A trapped atom with Weyl spin–orbit coupling

A spin-½ particle in three continuum dimensions has H = ½p² + ½r² + ½σ·p + ½σ·L, with Pauli matrices σ and ħ = m = 1. Enclose E, the second level of total angular momentum J = 1/2.

Bounds, including intermediate ones, are rounded outwards (lower ones down, upper ones up). Relative gaps come from the printed numbers.

The oscillator states (n, ℓ) in this sector have ℓ = 0 or 1, and energy 2n + ℓ + 3/2. On them σ·L = 0 and −2. The term in σ·p joins (n, 0) to (n, 1), with the squared element 0.25(n + 3/2), and (n, 1) to (n + 1, 0), with 0.25(n + 1). The sector is a chain with energies aᵢ and bonds bᵢ from i to i + 1:
i | n, ℓ | aᵢ | bᵢ²
0 | 0, 0 | 1.5 | 0.375
1 | 0, 1 | 1.5 | 0.25
2 | 1, 0 | 3.5 | 0.625
3 | 1, 1 | 3.5 | 0.5
4 | 2, 0 | 5.5 | 0.875
5 | 2, 1 | 5.5 | 0.75
6 | 3, 0 | 7.5 | 1.125
7 | 3, 1 | 7.5 | 1

Cutting the chain gives upper bounds. For lower bounds, Cauchy–Schwarz trades each bond b of the tail for shifts −w and −b²/w of its two sites. If the tail then stays above ε, there are at most as many levels below ε as negative pivots dᵢ = aᵢ − ε − bᵢ²/dᵢ₊₁.

Keep 3 sites, with w alternating between 0.49 and 0.17 from b₂ on. Site 3 becomes 3.5 − 0.17 − 0.625/0.49 ≥ 2.054, and site 4 becomes 5.5 − 0.49 − 0.5/0.17 ≥ 2.068. Every two sites these rise by 1.5 and 0.53. At ε = 2.000:
  d₂ = 1.5 − 0.49 ≈ 1.01
  d₁ = −0.5 − 0.25/1.01 ≈ −0.7475
  d₀ = −0.5 + 0.375/0.7475 ≈ 0.0017
With one negative pivot, E ≥ 2.000. The plain cut at ε = 2.034 has
  d₂ = 1.466
  d₁ = −0.534 − 0.25/1.466 ≈ −0.7045
  d₀ = −0.534 + 0.375/0.7045 ≈ −0.0017
With two negative pivots, E ≤ 2.034.

Keep 6 sites, with w alternating between 0.15 and 0.22 from b₅ on. Site 6 becomes 7.5 − 0.22 − 0.75/0.15 ≥ 2.280000, and site 7 becomes 7.5 − 0.15 − 1.125/0.22 ≥ 2.236363. Every two sites these rise by 0.33 and 0.86. At ε = 2.003052:
  d₅ = 3.496948 − 0.15 ≈ 3.346948
  d₄ = 3.496948 − 0.875/3.346948 ≈ 3.2355158
  d₃ = 1.496948 − 0.5/3.2355158 ≈ 1.34241313
  d₂ = 1.496948 − 0.625/1.34241313 ≈ 1.03136853
  d₁ = −0.503052 − 0.25/1.03136853 ≈ −0.74544838
  d₀ = −0.503052 + 0.375/0.74544838 ≈ 0.00000094
With one negative pivot, E ≥ 2.003052. The plain cut at ε = 2.003069 has
  d₅ = 3.496931
  d₄ = 3.496931 − 0.875/3.496931 ≈ 3.2467116
  d₃ = 1.496931 − 0.5/3.2467116 ≈ 1.34292902
  d₂ = 1.496931 − 0.625/1.34292902 ≈ 1.03153038
  d₁ = −0.503069 − 0.25/1.03153038 ≈ −0.74542735
  d₀ = −0.503069 + 0.375/0.74542735 ≈ −0.0000019
With two negative pivots, E ≤ 2.003069.

In exact arithmetic, with gaps relative to the oscillator energy 1:
sites | first w | lower | upper | relative gap | seconds
2 | 0.25 | 1.99 | 2.12 | 0.13 | 0.04
3 | 0.49 | 2.000 | 2.034 | 0.034 | 0.03
4 | 0.16 | 2.0028 | 2.0070 | 0.0042 | 0.03
5 | 0.27 | 2.00304 | 2.00339 | 3.5e-4 | 0.04
6 | 0.15 | 2.003052 | 2.003069 | 1.7e-5 | 0.03
8 | 0.14 | 2.003053377 | 2.003053394 | 1.7e-8 | 0.04

The eigenstate's weights on sites 0 to 5 are about 0.5287, 0.3568, 0.0838, 0.0291, 0.0014 and 1.1e-4 (uncertified).

The lowest level at four values of J:
J | without σ·p | lower | upper
1/2 | 1.5 | 0.83383 | 0.83384
3/2 | 2 | 1.50276 | 1.50277
5/2 | 2.5 | 2.07568 | 2.07569
7/2 | 3 | 2.61541 | 2.61542
Of these, J = 1/2 is the lowest.